Using the spin of an open shell in a 2-RDM bound: 7 electrons in 6 orbitals of BS at 1.60 Å

BS, with its nuclei 1.60 Å apart along z. We keep 7 electrons in 6 atom-centred combinations of ROHF/cc-pVDZ orbitals of the doublet, and freeze the other 14. They are 1 = sp(S), 2 = px(B), 3 = px(S), 4 = py(B), 5 = py(S), 6 = sp(B).

H = Σ h_pq E_pq + ½ Σ (pq|rs)(E_pq E_rs − δ_qr E_ps), where E_pq = a_p†a_q + b_p†b_q, and a and b annihilate up and down electrons. Our bounds are for this finite model, defined by these rounded integrals, with h_pq = h_qp, (pq|rs) = (qp|rs) = (rs|pq) and all others zero. All energies are in millihartree.
h11 = −2952, h22 = −2046, h33 = −2637, h44 = −2046, h55 = −2637, h66 = −2033, h16 = 92, h23 = −115, h45 = −115
(11|11) = 575, (11|22) = 236, (11|33) = 463, (11|44) = 236, (11|55) = 463, (11|66) = 210, (22|22) = 500, (22|33) = 280, (22|44) = 448, (22|55) = 272, (22|66) = 450, (33|33) = 489, (33|44) = 272, (33|55) = 434, (33|66) = 243, (44|44) = 500, (44|55) = 280, (44|66) = 450, (55|55) = 489, (55|66) = 243, (66|66) = 544
(12|12) = 3, (13|13) = 80, (14|14) = 3, (15|15) = 80, (16|16) = 2, (23|23) = 6, (24|24) = 26, (25|25) = 1, (26|26) = 55, (34|34) = 1, (35|35) = 28, (36|36) = 5, (45|45) = 6, (46|46) = 55, (56|56) = 5
(11|16) = −4, (11|23) = −9, (11|45) = −9, (22|16) = −1, (22|23) = −2, (22|45) = −2, (33|16) = −11, (33|23) = 3, (33|45) = 2, (44|16) = −1, (44|23) = −2, (44|45) = −2, (55|16) = −11, (55|23) = 2, (55|45) = 3, (66|16) = 5, (66|23) = −12, (66|45) = −12
(12|13) = −10, (12|26) = −4, (12|36) = 2, (13|26) = 5, (13|36) = −11, (14|15) = −10, (14|46) = −4, (14|56) = 2, (15|46) = 5, (15|56) = −11, (16|23) = −1, (16|45) = −1, (23|45) = 4, (24|35) = 4, (25|34) = 1, (26|36) = −9, (46|56) = −9

How cheaply can we narrow the window on the energy E of the lowest doublet, and how much comes from its spin alone? The variational 2-RDM (two-electron reduced density matrix) lower bound, or bootstrap, is a semidefinite program. Its unknowns are the one- and two-body moments (expectation values), and it minimizes ⟨H⟩ under conditions that the true state meets. The moments that it finds, the minimizer, need not be those of any state. They can be taken real, and averaged over spin rotations and the changes of orbitals' signs that leave H unchanged. For an open shell, averaging over rotations makes the program smaller but the bound weaker. We start with the sum rules ⟨N⟩ = 7, ⟨E_pq N⟩ = 7⟨E_pq⟩ and ⟨S²⟩ = ¾, and with ⟨O†O⟩ ≥ 0 for every O that removes two electrons (the P condition), adds two (Q) or moves one (G). Our plan from the start is to take the state with Sz = S in place of the average over rotations. In the first step we compare that with some cheap conditions, and then we set a target for the gap. At each later step we try further conditions, going on to larger ones, up to a limit, if none gains much. We shortlist them by their results, and from that list keep the cheapest that meets the target, or else the cheapest that gains at least two thirds as much as the best.

For orbital 1, say, α1 = a1†a1, β1 = b1†b1, α1′ = 1 − α1, n1 = E11, q1 = n1 − 1, S1 is its spin, and s1 projects on single occupation. A configuration lists the number of electrons in each orbital. The upper bound comes from a trial state, here the lowest doublet eigenvector, at −10937.209. Its main configurations, with their weights rounded down, are 202111 28.1%, 211021 28.1%, 211111 17.6%, 202021 16.4%, 202201 2.8%, 220021 2.8%. Numbers are computed in floating point unless they are called proved. Proved bounds are rounded outwards. Unproved energies and gains can be off by 1 in their last digit, as we round them so that they add up. Working uses the printed numbers, an expectation value given without working uses the unrounded moments, and a 0 may be a small number rounded.

Step 1. P, Q and G give −10942.325, which leaves a gap of 5.116. We show a few of the moments, rounded, in units of 10⁻⁴. We mostly pick ones that differ a lot from the trial state's, or that a test below depends on.
moment | meaning | trial state | minimizer
S2·S6 | spin correlation of px(B) and sp(B) | 524 | 695
S3·S6 | spin correlation of px(S) and sp(B) | −618 | −717
S4·S5 | spin correlation of py(B) and py(S) | −3446 | −3546
S4·S6 | spin correlation of py(B) and sp(B) | 524 | 695
S5·S6 | spin correlation of py(S) and sp(B) | −618 | −717
E62² | a pair from px(B) to sp(B) | −39 | −109
E64² | a pair from py(B) to sp(B) | −39 | −109
Against the trial state, the minimizer changes the terms of H that move no electrons by −4.17. Among the others, it saves most on moving a pair from px(B) to sp(B) (−0.38), then a pair from py(B) to sp(B) (−0.38), then a pair from sp(S) to px(S) (−0.24).

In this step we search separately for inequalities that involve the total spin, and reserve up to two numbered tests for them, even if other kinds of test promise more. To find the other numbered tests, we scan thousands of simple inequalities and equations at the minimizer, and pick a few that it breaks, favouring short ones with a large estimated gain. For contrast, we sometimes add one that it meets.

(1) Let T = S1 + S6, the spin of sp(S) and sp(B), and R = S − T. They must couple to spin ½, so T·S = ½(S² + T² − R²) is 0 if T² = 0, and otherwise has these ranges: T² = ¾, −¼ to ¾; T² = 2, −½ to 1. So T² − T·S ≥ 0.
⟨T·R⟩ = ⟨S1·S2 + S1·S3 + S1·S4 + S1·S5 + S2·S6 + S3·S6 + S4·S6 + S5·S6⟩ = 7 + (−7) + 7 + (−7) + 695 + (−717) + 695 + (−717) = −44
With T·S = T² + T·R, ⟨T² − T·S⟩ = ⟨−T·R⟩ = 44, so it holds. The trial state gives 188.

Erdahl's T2 condition is ⟨O†O + OO†⟩ ≥ 0 for any sum O of products of a creator followed by two annihilators. The three-body terms cancel.
(2) This tests the spins and occupations of py(B), py(S) and sp(B) with the T2 operators u = a6†a4a5, v = b6†b4a5 and w = b6†a4b5, writing (u,v) for ⟨u†v + vu†⟩.
(u,u) = ⟨α4α5α6′ + α4′α5′α6⟩ = ⟨α6 + α4α5 − α4α6 − α5α6⟩ = 5114 + 30 − 1642 − 3458 = 44
(v,v) = ⟨β4α5β6′ + β4′α5′β6⟩ = ⟨β6 + β4α5 − β4β6 − α5β6⟩ = 5114 + 2394 − 1642 − 3937 = 1929
(w,w) = ⟨α4β5β6′ + α4′β5′β6⟩ = ⟨β6 + α4β5 − α4β6 − β5β6⟩ = 5114 + 2394 − 1178 − 3458 = 2872
(u,v) = ⟨a4†b6†b4a6⟩ = −464
(u,w) = ⟨a5†b6†b5a6⟩ = 478
(v,w) = ⟨−a4†b5†b4a5⟩ = −2364
For O = 3u + 2v + w, (O,O) = 9(44) + 4(1929) + 2872 + 12(−464) + 6(478) + 4(−2364) = −1172, which is impossible. The trial state gives 280. Mixing in 1172/1452 ≈ 81% of the trial state would repair it, so alone it can close at most that much of the gap.

(3) W = 5 S4·S5 − 3 S4·S6 vanishes unless py(B) has an unpaired electron. If only orbital 5 has one too, W ≥ −15/4, and if only 6 has, W ≥ −¾. If both have, W is ½ in the quartet and −4 or 3 in the doublets. So W ≥ −4 s4.
⟨4 s4 + 5 S4·S5 − 3 S4·S6⟩ = 4(4799) + 5(−3546) − 3(695) = −619, which is impossible. The trial state gives 135.

T1 is like T2, but for products of three annihilators. T2′ extends T2 by letting each of its two squares add its own single annihilators, on any of the same orbitals, to O. Braces limit O to some orbitals. Three sets in braces give the orbitals for each of O's three factors. Doublet or quartet limits O to that spin. We can ask that a few orbitals have a positive reduced density matrix, with only the electron numbers and spins that the other orbitals can complete. Its higher moments are new unknowns, shared with any other condition on those orbitals.
A condition's cost is its number of Lagrange multipliers: one for an equation or inequality, and r(r + 1)/2 for each spin block with r rows, which makes 2034 for P, Q and G. Its least eigenvalue is that of its matrix at the current minimizer, in the moments' units, with a row for each distinct product of operators. Its gain is the rise in the bound when we add it and solve again. A density matrix has a row for each allowed state. Higher moments are chosen to make the least eigenvalue as large as possible, even where kept conditions share them.
Instead of averaging over rotations, we can take the member |ψ⟩ of the multiplet with Sz = S. Its up and down moments are then separate unknowns, the sum rules say that N↑ − 4, N↓ − 3 and S₊ = Σ a_p†b_p annihilate it, and each block has one change in Sz instead of one spin.
To search for good orbitals for a type of condition, we estimate the gains of many choices, solve with up to three of the most promising, and list the best. Other candidates may just take the orbitals of a numbered test. In all we solve with 15 conditions, and list 10.
condition | cost | least eigenvalue | gain
(1) alone | 1 | – | 0.000
(2) alone | 1 | – | 0.300
T2 on {6}†{4}{5} | 4 | −86 | 0.330
T2′ on {1,6} | 81 | −3.7 | 0.014
density matrix of {4,5,6} | 104 | −11 | 1.145
(3) for every choice of orbitals | 120 | – | 0.895
doublet T2 on {2,3,6}†{4,6}{5,6} | 231 | −104 | 1.613
quartet T2 on {2,4,5,6}†{2,4,5,6}{3,4,5,6} | 820 | −75 | 0.983
T1 on {2,3,4,5,6} | 875 | −107 | 3.050
P, Q and G for Sz = S | 5772 | – | 3.486
Taking Sz = S gains most in this table, but we put a low cap on the others' cost. Adding all of T1 instead would gain 3.613 at a cost of 2695. As planned, we take Sz = S from now on, and the gap falls to 1.630. We set a target of 0.4.

Step 2.
moment | meaning | trial state | minimizer
α2 − β2 | spin density of px(B) | 832 | 894
α4 − β4 | spin density of py(B) | 832 | 894
S2·S4 | spin correlation of px(B) and py(B) | 127 | 168
E61 | an electron from sp(S) to sp(B) | −1362 | −1388
E32q6 | an electron from px(B) to px(S), times excess electrons in sp(B) | 152 | 209

The negative eigenvalues of the whole T1 matrix, over spin orbitals, add up to −422 in those units, with most weight on products of the orbitals 266 (8%), 466 (8%), 246 (7%) and 256 (6%). Those of T2 add up to −2233, led by 6†35 (3%), 3†46 (3%), 5†26 (3%) and 6†26 (2%).

(4) In a doublet, the spins of sp(S) and sp(B) are correlated equally along every axis, since 3 S1z S6z − S1·S6 has spin 2, which can't couple ½ to ½.
⟨3 S1z S6z − S1·S6⟩ = ⟨−½ α1′α6 + ½ β1′α6 + ½ α1′β6 + a1†b6†b1a6 − ½ β1′β6⟩ = −½(10) + ½(215) + ½(0) + 1 − ½(215) = −4, which is impossible.

(5) This tests the amplitude for moving an electron from px(B) to px(S) with the T1 operators u = a3a6b6, v = a2a6b6 and w = b1a3a6.
(u,u) = ⟨α3α6β6 + α3′α6′β6′⟩ = ⟨1 − α3 − α6 − β6 + α3α6 + α3β6 + α6β6⟩ = 165
(v,v) = ⟨α2α6β6 + α2′α6′β6′⟩ = ⟨1 − α2 − α6 − β6 + α2α6 + α2β6 + α6β6⟩ = 49
(w,w) = ⟨β1α3α6 + β1′α3′α6′⟩ = ⟨β1′ − β1′α3 − β1′α6 + α3α6⟩ = 6560
(u,v) = ⟨−a3†a2 + a3†a2α6 + a3†a2β6⟩ = 106
(u,w) = ⟨−b6†b1 + b6†b1α3 + b6†b1α6⟩ = −1019
(v,w) = ⟨a2†b6†b1a3⟩ = −478
For O = 11u − 10v + w, (O,O) = 121(165) + 100(49) + 6560 − 220(106) + 22(−1019) − 20(−478) = −4753, which is impossible. The trial state gives 726.

Spin-resolved P, Q and G count only the part of O|ψ⟩ whose spin equals its Sz = M ≥ 0. With O′ = [S₊, O] and O″ = [S₊, O′], its squared norm is ⟨O†O⟩ − ⟨O′†O′⟩/(2M + 2) + ⟨O″†O″⟩/(2(2M + 2)(2M + 3)). The quadrupole sum rules say that all two-body operators of spin 2 have zero expectation in a doublet.
We solve with 16 conditions, and list 11.
condition | cost | least eigenvalue | gain
density matrix of {1,6} | 26 | – | 0.068
T1 on {6}{1,6}{2,3} | 78 | −34 | 0.170
T1 on {2,3,6} | 92 | −30 | 0.099
T2 on {1,6} | 116 | −2.7 | 0.009
quadrupole sum rules | 120 | – | 0.167
T1 on {6}{1,6}{2,3,4,5} | 292 | −34 | 0.269
density matrices of all pairs | 390 | – | 0.086
T2′ on {2,3,5}†{1,6}{1,6} | 662 | −28 | 0.119
spin-resolved Q | 786 | −21 | 0.090
spin-resolved P | 786 | −1.6 | 0.017
spin-resolved G | 3294 | −18 | 0.320
We keep T1 on {6}{1,6}{2,3,4,5}, and the gap falls to 1.361.

Step 3.
moment | meaning | trial state | minimizer
α2 − β2 | spin density of px(B) | 832 | 876
α4 − β4 | spin density of py(B) | 832 | 876
S2·S5 | spin correlation of px(B) and py(S) | −138 | −189
E61 | an electron from sp(S) to sp(B) | −1362 | −1382
E42E53 | electrons from px(B) to py(B) and from px(S) to py(S) | 70 | 26

The negative eigenvalues of T1 add up to −176, led by 236 (7%), 456 (7%), 223 (6%) and 445 (6%). Those of T2 add up to −1093, led by 2†23 (2%), 4†45 (2%), 3†23 (2%) and 5†45 (2%).

(6) In a doublet, the spins of px(S) and py(S) are correlated equally along every axis, since S3·S5 − 3 S3z S5z has spin 2, which can't couple ½ to ½.
⟨S3·S5 − 3 S3z S5z⟩ = ⟨−½ α3α5 + ½ β3α5 + ½ α3β5 − a3†b5†b3a5 − ½ β3β5⟩ = −½(4481) + ½(4945) + ½(4945) − (−106) − ½(5667) = −23, which is impossible.

(7) This tests the amplitude for moving two electrons from sp(S) and sp(B) to px(B) and px(S) with the T1 operators u = a1b2b3, v = a1b4b5, w = a1b1b6 and x = b1a6b6.
(u,u) = ⟨α1β2β3 + α1′β2′β3′⟩ = ⟨α1′ − α1′β2 − α1′β3 + β2β3⟩ = 11 − 5 − 10 + 9 = 5
(v,v) = ⟨α1β4β5 + α1′β4′β5′⟩ = ⟨α1′ − α1′β4 − α1′β5 + β4β5⟩ = 11 − 5 − 10 + 9 = 5
(w,w) = ⟨α1β1β6 + α1′β1′β6′⟩ = ⟨β6 + α1′β1′ − α1′β6 − β1′β6⟩ = 345 + 9 − 1 − 212 = 141
(x,x) = ⟨β1α6β6 + β1′α6′β6′⟩ = ⟨β1′ − β1′α6 − β1′β6 + α6β6⟩ = 225 − 214 − 212 + 212 = 11
(u,v) = ⟨b4†b5†b3b2⟩ = −4
(u,w) = ⟨b2†b3†b6b1⟩ = −18
(u,x) = 0
(v,w) = ⟨b4†b5†b6b1⟩ = −18
(v,x) = 0
(w,x) = ⟨a6†a1β1′ − a6†a1β6⟩ = 10 − (−9) = 19
For O = 3u + 3v + w − x, (O,O) = 9(5) + 9(5) + 141 + 11 + 18(−4) + 6(−18) − 6(0) + 6(−18) − 6(0) − 2(19) = −84, which is impossible. The trial state gives 32. So alone it can close at most 84/116 ≈ 72% of the gap.

We solve with 32 conditions, and list 12. From a long list like this one we also drop some at random, but never the best of all.
condition | cost | least eigenvalue | gain
(7) alone | 1 | – | 0.032
(7) with any coefficients | 10 | −4.5 | 0.034
quadrupole sum rules | 120 | – | 0.133
T2′ on {2,3}†{4,5}{4,5} | 348 | −6.6 | 0.011
T2 on {2,3}†{4,5,6}{4,5,6} | 642 | −7.7 | 0.034
T2 on {1,6}†{1,6}{2,3} | 672 | −6.9 | 0.063
spin-resolved Q | 786 | −9.8 | 0.035
spin-resolved P | 786 | −1.4 | 0.005
spin-resolved G | 3294 | −8.5 | 0.185
T2 on {2,3,5}†{2,3,5}{2,4,5} | 4002 | −7.7 | 0.057
T2 on {2,3,4,5} | 8432 | −13 | 0.193
all of T1 | 8610 | −14 | 0.520
We keep all of T1, and the gap falls to 0.841.

Step 4.
moment | meaning | trial state | minimizer
α2 − β2 | spin density of px(B) | 832 | 851
α4 − β4 | spin density of py(B) | 832 | 851
S2·S5 | spin correlation of px(B) and py(S) | −138 | −153
S3·S4 | spin correlation of px(S) and py(B) | −138 | −153
E61 | an electron from sp(S) to sp(B) | −1362 | −1366
Against the trial state, the minimizer changes the terms of H that move no electrons by −1.18. Among the others, it saves most on moving an electron from sp(S) to sp(B) (−0.07), then two electrons from px(B) and py(B) to px(S) and py(S) (−0.06), then a pair from px(B) to sp(B) (−0.03).

The negative eigenvalues of T2 add up to −229, led by 2†23 (4%), 4†45 (4%), 1†16 (4%) and 1†12 (3%).

We solve with 13 conditions, and list 12.
condition | cost | least eigenvalue | gain
quadrupole sum rules | 120 | – | 0.030
density matrix of {1,3,6} | 218 | – | 0.032
spin-resolved P | 786 | −0.81 | 0.005
spin-resolved Q | 786 | −1.4 | 0.007
spin-resolved G | 3294 | −4.0 | 0.075
T2 on {2,3,4,5} | 8432 | −3.0 | 0.040
T2 on {1,6}†{1,2,4,6}{1,2,3,5,6} | 9002 | −2.2 | 0.038
T2′ on {2,3,4,5} | 9912 | −3.3 | 0.056
T2′ on {1,3,4,6}†{1,3,4,5,6}{1,3,4,5,6} | 24290 | −4.7 | 0.098
T2 on {1,2,3,5,6}†{2,3,6}{1,2,3,5,6} | 24720 | −3.6 | 0.039
T2′ on {1,2,3,4,5}†{1,2,4}{2,3,4,5,6} | 44666 | −6.2 | 0.546
T2 on {1,3,4,5,6}†{3,4,5,6}{1,2,3,4,5,6} | 58100 | −3.8 | 0.158
We keep T2′ on {1,2,3,4,5}†{1,2,4}{2,3,4,5,6}, and the gap falls to 0.295.

That meets the target. All three spin-resolved conditions and the quadrupole sum rules, in place of our additions, would leave 1.090. Leaving out each addition in turn would lose 0.000, 0.073 and 0.546. So all of T1, the costliest that the target can spare, could now be dropped, which would save 8610 and leave a gap of 0.368. For comparison, P, Q and G for Sz = S would leave 0.841 with all of T1 at a cost of 8610, or 0.061 with all of T2′ at a cost of 109632.

For the conditions that we kept, the Lagrange multipliers write H as a constant plus terms with nonnegative expectation values (a sum-of-squares certificate, too long to print). Rounding them and the trial state, checking in exact arithmetic and rounding the result outwards proves −10937.505 ≤ E ≤ −10937.209.
Evaluating the certificate in the trial state shows where the remaining gap is, rounded so as to add up: 0.020 in Q, 0.046 in G, 0.016 in all of T1 and 0.213 in T2′ on {1,2,3,4,5}†{1,2,4}{2,3,4,5,6}. The other conditions have under 0.001 each.